Size consistency of a 2-RDM bound: one C–C σ bond and one unpaired electron of the radical cation of 2-azabutadiene with its C1–C2 bond stretched to 2.20 Å, far from a copy

A. C₃H₅N⁺, the radical cation of 2-azabutadiene (SMILES C=CN=C, with its heavy atoms numbered from the left), with its C1–C2 bond stretched from 1.37 to 2.20 Å. We keep 3 electrons in 3 atom-centred combinations of ROHF/cc-pVDZ orbitals of the doublet, and freeze the other 26. They are 1 = sp(C1→C2), 2 = sp(C2→C1), 3 = p(C1).

B is a copy of A, with orbitals 4, 5 and 6.

H = Σ h_pq E_pq + ½ Σ (pq|rs)(E_pq E_rs − δ_qr E_ps), where E_pq = a_p†a_q + b_p†b_q, and a and b annihilate up and down electrons. Our bounds are for this finite model, defined by these rounded integrals, with h_pq = h_qp, (pq|rs) = (qp|rs) = (rs|pq) and all others zero. All energies are in millihartree.
h11 = −1430, h22 = −1452, h33 = −1284, h44 = −1430, h55 = −1452, h66 = −1284, h12 = −174, h45 = −174
(11|11) = 649, (11|22) = 348, (11|33) = 531, (22|22) = 689, (22|33) = 276, (33|33) = 564, (44|44) = 649, (44|55) = 348, (44|66) = 531, (55|55) = 689, (55|66) = 276, (66|66) = 564
(12|12) = 9, (13|13) = 38, (23|23) = 2, (45|45) = 9, (46|46) = 38, (56|56) = 2
(11|12) = −10, (22|12) = −2, (33|12) = −14, (44|45) = −10, (55|45) = −2, (66|45) = −14
(13|23) = 1, (46|56) = 1

A and B are so far apart that they don't interact, but we treat them as one system, with one electron removed, so N = 5. Does the error of a lower bound add over the two, and how cheaply can we bound the energy E of the lowest doublet to within 0.7, using no density matrix that covers a whole molecule? The variational 2-RDM (two-electron reduced density matrix) lower bound, or bootstrap, is a semidefinite program. Its unknowns are the one- and two-body moments (expectation values), and it minimizes ⟨H⟩ under conditions that the true state meets. The moments that it finds, the minimizer, need not be those of any state. They can be taken real, and averaged over spin rotations, the changes of orbitals' signs that leave H unchanged and a common phase of A's orbitals. For an open shell, averaging over rotations makes the program smaller but the bound weaker. We start with the sum rules ⟨N⟩ = 5, ⟨E_pq N⟩ = 5⟨E_pq⟩ and ⟨S²⟩ = ¾, and with ⟨O†O⟩ ≥ 0 for every O that removes two electrons (the P condition), adds two (Q) or moves one (G). At each step we try further conditions, going on to larger ones, up to a limit, if none gains much. We shortlist them by their results, and from that list keep the cheapest that meets the target, or else the cheapest that gains at least half as much as the best.

For orbital 1, say, n1 = E11, q1 = n1 − 1, S1 is its spin, and s1 projects on single occupation. A configuration lists the number of electrons in each orbital. The upper bound comes from a trial state, here an equal mixture of the two degenerate lowest doublet eigenvectors, at −6072.60. Its main configurations, with their weights rounded down, are 111110 21.4%, 110111 21.4%, 021110 11.3%, 110021 11.3%, 111200 4.7%, 200111 4.7%. Numbers are computed in floating point unless they are called proved. Proved bounds are rounded outwards. Unproved energies and gains can be off by 1 in their last digit, as we round them so that they add up. Working uses the printed numbers, an expectation value given without working uses the unrounded moments, and a 0 may be a small number rounded.

The best way to share the electrons is A with 2 electrons and spin 0, at −2759.0934, and B with 3 electrons and spin ½, at −3313.5020, or the reverse. On each alone, P, Q and G leave gaps of 0.00 and 0.57, which add up to 0.57. H has no terms that link A and B, so equally good minimizers can differ in the moments that do, and a difference or violation there may cost no energy.

Step 1. P, Q and G give −6127.39, which leaves a gap of 54.79. We show a few of the moments, rounded, in units of 10⁻³. We mostly pick ones that differ a lot from the trial state's, or that a test below depends on.
moment | meaning | trial state | minimizer
s2 | sp(C2→C1) of A singly occupied | 657 | 716
q1q3 | excess electrons in sp(C1→C2) of A times excess electrons in p(C1) of A | −7 | −66
q2q6 | excess electrons in sp(C2→C1) of A times excess electrons in p(C1) of B | −130 | −32
q4q6 | excess electrons in sp(C1→C2) of B times excess electrons in p(C1) of B | −7 | −66
q5q6 | excess electrons in sp(C2→C1) of B times excess electrons in p(C1) of B | 6 | −62
S2·S5 | spin correlation of sp(C2→C1) of A and sp(C2→C1) of B | 0 | −53
E31² | a pair from sp(C1→C2) of A to p(C1) of A | −9 | −27
Against the trial state, the minimizer changes the terms of H that move no electrons by −90.2. Among the others, it saves most on moving a pair from sp(C1→C2) of A to p(C1) of A (−0.7), then a pair from sp(C1→C2) of B to p(C1) of B (−0.7).

From the trial state to the minimizer, A's mean number of electrons goes 2.5000 → 2.5000, its variance 0.2500 → 0.0502 and its squared spin 0.3750 → 0.4629. A's energy changes by −27.396, and B's by −27.396.

At each step we separately build a bound on each molecule's own energy, and may reserve a numbered test for one of them, even if other kinds of test promise more. To find the other numbered tests, we scan thousands of simple inequalities at the minimizer, and pick a few that it breaks, favouring short ones with a large estimated gain. For contrast, we sometimes add one that it meets.

(1) An orbital that is empty or doubly occupied acts as a spin ½ (Anderson's pseudospin), which adding a pair flips. W = ¼[(n4 − 1)(n5 − 1) + (E45² + E54²)] is a product of the pseudospins of sp(C1→C2) of B and sp(C2→C1) of B. It is ¼ or −¾ if neither is singly occupied, and otherwise 0. So W ≤ ¼(1 − s5).
⟨¼(1 − s5) − W⟩ = ⟨¼ − ¼ s5 − ¼ q4q5 − ½ E54²⟩ = 250 − ¼(716) − ¼(−278) − ½(270) = 5.5, so it holds. The trial state gives 25.

(2) An odd number of electrons in sp(C1→C2) of B and sp(C2→C1) of B leaves a net spin. With Y = q4 + q5 + 2 q6 + 1 and T = S4 + S5, Y + 2Tz is odd, so its square is at least 1, and averaging over rotations gives 3Y² + 4T² ≥ 3.
⟨Y²⟩ = ⟨7 + 2 q4 + 2 q5 + 4 q6 − s4 − s5 − 4 s6 + 2 q4q5 + 4 q4q6 + 4 q5q6⟩ = 7000 + 2(−123) + 2(97) + 4(−474) − 650 − 716 − 4(523) + 2(−278) + 4(−66) + 4(−62) = 526
⟨T²⟩ = ⟨¾ s4 + ¾ s5 + 2 S4·S5⟩ = ¾(650) + ¾(716) + 2(−496) = 32.5
⟨3Y² + 4T² − 3⟩ = 3(526) + 4(32.5) − 3000 = −1292, which is impossible. The trial state gives 24.7.

(3) Let F be the part of H on molecule A.
Diagonalizing it for each number of electrons and spin that can occur there, and rounding down to eighths, shows that F is at least: (0, 0) 0, (1, ½) −1615.375, (2, 0) −2759.125, (2, 1) −2565.75, (3, ½) −3313.625, (3, 3/2) −3060, (4, 0) −3368.375, (4, 1) −3313, (5, ½) −2923.5, (6, 0) −1908.
With X = n1 + n2 + n3 − 3, it follows that F ≥ L = −3313.625 − 554 X. This is a subsystem constraint.
As plain numbers, the minimizer has ⟨F⟩ = −3063.69 and ⟨X⟩ = −0.5, so ⟨F − L⟩ = −3063.69 + 3313.625 + 554(−0.5) = −27.065, which is impossible. The trial state gives 0.33.

Erdahl's T1 condition is ⟨O†O + OO†⟩ ≥ 0 for any sum O of products of three annihilators. The three-body terms cancel. T2 is like T1, but for products of a creator followed by two annihilators. Braces limit O to some orbitals. Three sets in braces give the orbitals for each of O's three factors. Doublet or quartet limits O to that spin. We can ask that a few orbitals have a positive reduced density matrix, with only the electron numbers and spins that the other orbitals can complete. Its higher moments are new unknowns, shared with any other condition on those orbitals. The Brillouin conditions are ⟨[H, E_pq]⟩ = 0, which holds in any eigenstate.
A condition's cost is its number of Lagrange multipliers: one for an equation or inequality, and r(r + 1)/2 for each spin block with r rows, which makes 2034 for P, Q and G. Its least eigenvalue is that of its matrix at the current minimizer, in the moments' units, with a row for each distinct product of operators. Its gain is the rise in the bound when we add it and solve again. A density matrix has a row for each allowed state. Higher moments are chosen to make the least eigenvalue as large as possible, even where kept conditions share them.
We usually include T1 or T2 on one whole molecule, drawn at random. To search for good orbitals for another condition, we estimate the gains of many choices, solve with up to three of the most promising, and list the best. Other candidates may just take the orbitals of a numbered test. In all we solve with 12 conditions, and list 8.
condition | cost | least eigenvalue | gain
(3) alone | 1 | – | 26.80
T2 on {6}†{1}{1,2} | 7 | −29 | 2.95
Brillouin conditions | 15 | – | 0.00
T1 on {1,2,3} | 37 | −48 | 9.35
(2) for every choice of orbitals | 60 | – | 37.74
quartet T2 on {3,6}†{1,4,5}{2,4,5} | 78 | −29 | 2.84
density matrix of {1,2,6} | 104 | −2.3 | 7.58
T2 on {1,2,3} | 423 | −31 | 0.87
Nothing comes from the Brillouin conditions, since P, Q and G are the same in any orbitals, so that no rotation of the minimizer can lower its energy. We keep (3) alone, and the gap falls to 27.99.

Step 2.
moment | meaning | trial state | minimizer
s2 | sp(C2→C1) of A singly occupied | 657 | 776
s4 | sp(C1→C2) of B singly occupied | 657 | 644
q1q3 | excess electrons in sp(C1→C2) of A times excess electrons in p(C1) of A | −7 | −113
S4·S5 | spin correlation of sp(C1→C2) of B and sp(C2→C1) of B | −490 | −493
E21² | a pair from sp(C1→C2) of A to sp(C2→C1) of A | 292 | 188

A's mean number of electrons goes 2.5000 → 2.4528, its variance 0.2500 → 0.0459 and its squared spin 0.3750 → 0.4719. A's energy changes by +25.80, and B's by −53.79.

(4) X = −q1 − q2 − q3, or 3 less the electrons in molecule A, takes integer values, so X² ≥ X.
⟨X⟩ = ⟨−q1 − q2 − q3⟩ = −(−122) − 65 − (−490) = 547
⟨X²⟩ = ⟨3 − s1 − s2 − s3 + 2 q1q2 + 2 q1q3 + 2 q2q3⟩ = 3000 − 665 − 776 − 498 + 2(−198) + 2(−113) + 2(−47) = 345
⟨½X(X − 1)⟩ = ½(345) − ½(547) = −101, which is impossible. The trial state gives 0.

(5) The spin of sp(C2→C1) of B can couple to sp(C1→C2) of B only while that holds one electron, and S4·S5 is −¾ in a singlet and ¼ in a triplet. So S4·S5 ≥ −¾ s4.
⟨¾ s4 + S4·S5⟩ = ¾(644) + (−493) = −10, which is impossible. The trial state gives 3.1. Mixing in 10/13.1 ≈ 76% of the trial state would repair it, so alone it can close at most that much of the gap.

We solve with 15 conditions, and list 9.
condition | cost | least eigenvalue | gain
(4) alone | 1 | – | 22.05
(5) alone | 1 | – | 0.32
density matrix of {4,5} | 15 | −2.9 | 1.15
(5) for every choice of orbitals | 30 | – | 0.32
quartet T2 on {3,4,6}†{4,6}{5,6} | 45 | −19 | 0.65
(2) for every choice of orbitals | 60 | – | 16.65
T2 on {4,6}†{4,5}{5,6} | 126 | −11 | 0.65
T1 on {2,4,5,6} | 220 | −46 | 9.44
T2 on {1,2,3} | 423 | 6.2 | 0.00
We keep (4) alone, and the gap falls to 5.94.

Step 3. The unit is now 10⁻⁴.
moment | meaning | trial state | minimizer
q6 | excess electrons in p(C1) of B | −4995 | −786
s3 | p(C1) of A singly occupied | 5000 | 764
q4q5 | excess electrons in sp(C1→C2) of B times excess electrons in sp(C2→C1) of B | −3422 | −3596
S5·S6 | spin correlation of sp(C2→C1) of B and p(C1) of B | −280 | −723
E54 | an electron from sp(C1→C2) of B to sp(C2→C1) of B | 9092 | 8878

A's mean number of electrons goes 2.5000 → 2.0776, its variance 0.2500 → 0.0716 and its squared spin 0.3750 → 0.0531. A's energy changes by +233.69, and B's by −239.63.

(6) An odd number of electrons in molecule B leaves a net spin. With Y = q4 + q5 + q6 and T = S4 + S5 + S6, Y + 2Tz is odd, so 3Y² + 4T² ≥ 3.
⟨Y²⟩ = ⟨3 − s4 − s5 − s6 + 2 q4q5 + 2 q4q6 + 2 q5q6⟩ = 30000 − 6402 − 6404 − 9195 + 2(−3596) + 2(−143) + 2(128) = 777
⟨T²⟩ = ⟨¾ s4 + ¾ s5 + ¾ s6 + 2 S4·S5 + 2 S4·S6 + 2 S5·S6⟩ = ¾(6402) + ¾(6404) + ¾(9195) + 2(−4795) + 2(592) + 2(−723) ≈ 6649
⟨3Y² + 4T² − 3⟩ = 3(777) + 4(6649) − 30000 = −1073, which is impossible. The trial state gives 0.

T2′ extends T2 by letting each of its two squares add its own single annihilators, on any of the same orbitals, to O.
We solve with 20 conditions, and list 10.
condition | cost | least eigenvalue | gain
(6) alone | 1 | – | 0.79
Brillouin conditions | 15 | – | 0.00
(6) for every choice of orbitals | 20 | – | 0.79
T1 on {4,5,6} | 37 | −45 | 1.11
T2 on {5,6}†{4}{5,6} | 46 | −42 | 0.67
quartet T2 on {4,6}†{3,5,6}{4,5,6} | 78 | −43 | 0.70
density matrix of {3,4,5} | 104 | −17 | 1.26
T2 on {4,5,6}†{5}{4,5,6} | 141 | −154 | 2.06
T1 on {3,4,5,6} | 220 | −57 | 1.23
T2′ on {4,5,6} | 606 | −342 | 4.29
We keep T2′ on {4,5,6}, and the gap falls to 1.65.

Step 4.
moment | meaning | trial state | minimizer
q6 | excess electrons in p(C1) of B | −4995 | −3902
s3 | p(C1) of A singly occupied | 5000 | 3902
s6 | p(C1) of B singly occupied | 5000 | 6093
E54 | an electron from sp(C1→C2) of B to sp(C2→C1) of B | 9092 | 9029
E31² | a pair from sp(C1→C2) of A to p(C1) of A | −88 | −279
Against the trial state, the minimizer changes the terms of H that move no electrons by −13.84. Among the others, it saves most on moving a pair from sp(C1→C2) of A to p(C1) of A (−0.73), then an electron from sp(C1→C2) of B to sp(C2→C1) of B (−0.56), then a pair from sp(C1→C2) of A to sp(C2→C1) of A (−0.26).

A's mean number of electrons goes 2.5000 → 2.3904, its variance 0.2500 → 0.2380 and its squared spin 0.3750 → 0.2813. A's energy changes by +60.36, and B's by −62.01.

Three-positivity is ⟨O†O⟩ ≥ 0 for every O with terms of degree one and three, with the three-body moments as new unknowns. A triangle inequality says that the probabilities of an occupation pattern on three spin orbitals and of its opposite have a nonnegative sum.
We solve with 28 conditions, and list 12. From a long list like this one we also drop some at random, but never the best of all.
condition | cost | least eigenvalue | gain
Brillouin conditions | 15 | – | 0.00
density matrix of {1,2,6} | 104 | −4.4 | 0.00
T2 on {4,5,6}†{5}{4,5,6} | 141 | 2.5 | 0.00
T1 on {1,2,3,4} | 220 | −19 | 0.00
quartet T2 on {1,2,3,4} | 300 | −33 | 0.00
T2 on {1,2,3} | 423 | −33 | 0.00
all triangle inequalities | 440 | −19 | 0.00
density matrix of {1,2,5,6} | 846 | −1.4 | 0.00
quartet T2 on {1,2,3,4,5} | 1275 | −33 | 0.00
all of T1 | 2695 | −27 | 0.00
quartet T2 | 4095 | −34 | 0.00
three-positivity on {1,2,3,4,5} | 21330 | −126 | 1.32
The last addition has cut the gain of T2 on {4,5,6}†{5}{4,5,6} from 2.06 to 0.00. We keep three-positivity on {1,2,3,4,5}, and the gap falls to 0.33.

In place of our additions, the density matrices of {1,2,3} and {4,5,6} would treat each molecule exactly, cost 208 and leave 0.00. Since H conserves A's number of electrons, we could also fix it with further sum rules, and take the least of the bounds for all possible numbers. For those nearest the trial state's, P, Q and G alone then give −4983.72 for 1, −6073.60 for 2, −6073.60 for 3 and −4983.72 for 4.

Our four additions cost 21938, and meet the target. Leaving out each addition in turn would lose 0.00, 4.67, 1.63 and 1.32. So (3), the costliest that the target can spare, could now be dropped, which would save 1 and leave a gap of 0.33. For comparison, P, Q and G would leave 35.74 with all of T1 at a cost of 2695, or 49.67 with all of T2′ at a cost of 30201.

For the member of the multiplet with Sz = S, which S₊ annihilates, instead of the average over rotations, P, Q and G alone would cost 5772 and leave an energy gap of 52.40.

For the conditions that we kept, the Lagrange multipliers write H as a constant plus terms with nonnegative expectation values (a sum-of-squares certificate, too long to print). Rounding them and the trial state, checking in exact arithmetic and rounding the result outwards proves −6072.93 ≤ E ≤ −6072.59.
Evaluating the certificate in the trial state shows where the remaining gap is, rounded so as to add up: 0.01 in P, 0.16 in T2′ on {4,5,6} and 0.16 in three-positivity on {1,2,3,4,5}. The other conditions have under 0.01 each.